Lower bounds from spin-reflection positivity for an acyclic C₁₁H₁₃ non-Kekulé triradical in the Hubbard model

The molecule is C₁₁H₁₃, with the SMILES [CH2]C(=C)C=C(C([CH2])=C)C([CH2])=C. Its 11 carbons, numbered in that order, have one π orbital each, and the 10 bonds are 1–2–3, 4–5–6–7, 9–10, 2–4, 5–9, 6–8 and 9–11. The Hamiltonian is H = −t Σ hᵢⱼ + U Σ nᵢ↑nᵢ↓, where hᵢⱼ = Σσ (c†ᵢσ cⱼσ + h.c.) hops along a bond. Here t = 1 and U = 2, so energies are in units of t.

E(M) is the lowest energy of this finite lattice model with 11 π electrons and Sᶻ = M, that is, with total spin at least M. We certify these energies and the spin gap.

Bounds are rounded outwards (lower ones down, upper ones up), unless marked ≈. Differences and percentages come from the printed numbers.

Atoms 2, 5, 7, 8, 10 and 11 form one sublattice, against five in the other, and we start from half the difference, M = 1/2. Exchange particles and holes for the down spins, with a sign on one sublattice. A state becomes a 462×462 matrix W, indexed by the occupations a of six up electrons and b of six down holes. H acts as L(W) = TW + WT + D∘W, where T is the spinless hopping, ∘ multiplies entries, and D(a, b) = 12 − 2a·b. The cross term is minus a Gram matrix.

Replacing a Hermitian W by |W| can't raise that term and changes no other, so some lowest state has W₀ ⪰ 0 (Lieb). If W ≻ 0 and L(W) ⪰ eW, then E(1/2) tr(W₀W) = tr(W₀L(W)) ≥ e tr(W₀W). This matrix form of Barta's bound needs only 462×462 factorizations for 213,444 amplitudes. The Hückel levels are ±2.214, ±1.675, ±1.414, ±0.539 and 0 (three times). W = 1 has L(W) = 2T, so the lowest six give e ≈ 2×(−5.842) = −11.684. The best determinant found gives −7.33708 and a converged Lanczos vector −7.81880. Errors below are measured from the latter, as shares of the correlation energy between the two, 0.48172.

The matrix exp(−βT) is a projected spin-density-wave state, and multiplying its entries by exp(−gD), a Gutzwiller factor, keeps it positive. With tr W² = 1 and δ = 10⁻⁷ added to the diagonal, the largest e and the Rayleigh quotient bracket E(1/2) (a dash is below −100):

β | g = 0 | g = 0.05 | g = 0.1 | g = 0.2 | g = 0.3
0.3 | [−9.4, −5.0] | [−9.5, −4.7] | [−9.7, −4.3] | [−10.0, −3.7] | [−10.2, −3.1]
0.5 | [−8.61, −6.5] | [−8.75, −6.3] | [−8.9, −6.0] | [−9.3, −5.4] | [−9.6, −4.7]
0.7 | [−20, −7.17] | [−8.79, −7.10] | [−8.47, −6.95] | [−8.77, −6.4] | [−9.1, −5.8]
1.5 | [–, −7.35] | [−40, −7.55] | [−15.8, −7.66] | [−8.18, −7.65] | [−8.40, −7.34]
3 | [–, −7.10] | [−54, −7.38] | [−27, −7.58] | [−15.7, −7.727] | [−13.5, −7.55]
10 | [–, −6.93] | [−95, −7.23] | [−66, −7.45] | [−39, −7.65] | [−47, −7.52]

The best lower bound here, at β = 1.5 and g = 0.2, errs by 75%, and the best upper bound, at β = 3 and g = 0.2, by 19%. The latter state's own lower bound is worse than that of W = 1. Lanczos vectors grown from W = 1 needn't be positive, so δ is tuned for their lower bounds.

steps | least eigenvalue of W | δ | E(1/2) ≥ | error | E(1/2) ≤ | error
4 | −0.02 | 0.03 | −8.85 | 214% | −6.709 | 230%
8 | −0.005 | 0.03 | −8.31 | 102% | −7.720 | 21%
12 | −0.002 | 0.03 | −8.93 | 231% | −7.805 | 2.9%
16 | −4×10⁻⁴ | 0.003 | −8.22 | 83% | −7.8148 | 0.83%
24 | −9×10⁻⁵ | 0.001 | −8.01 | 40% | −7.8161 | 0.56%
32 | −10⁻⁴ | 0.001 | −8.03 | 44% | −7.81852 | 0.058%

After 83 Lanczos steps, W's eigenvalues begin 0.741, 0.361, 0.361, 0.157 and 0.150. With δ = 10⁻⁷ it proves −7.81882 ≤ E(1/2) ≤ −7.81880, in 2.5 s. Other sectors go the same way.

M | size of W | free electrons | E(M) ≥ | E(M) ≤ | E(M) − E(M − 1)
1/2 | 462 | −11.684 | −7.8189 | −7.8188 | –
3/2 | 330 | −11.684 | −7.7909 | −7.7908 | [0.0279, 0.0281]
5/2 | 165 | −10.606 | −7.2073 | −7.2072 | [0.5835, 0.5837]
7/2 | 55 | −7.778 | −5.2661 | −5.2660 | [1.9411, 1.9413]
9/2 | 11 | −4.428 | −2.9725 | −2.9724 | [2.2935, 2.2937]
11/2 | 1 | 0.000 | 0.0000 | 0.0000 | [2.9724, 2.9725]

So the ground state is a doublet, and the lowest state of higher spin is 0.0279 to 0.0281 above it, against 0.000 for free electrons.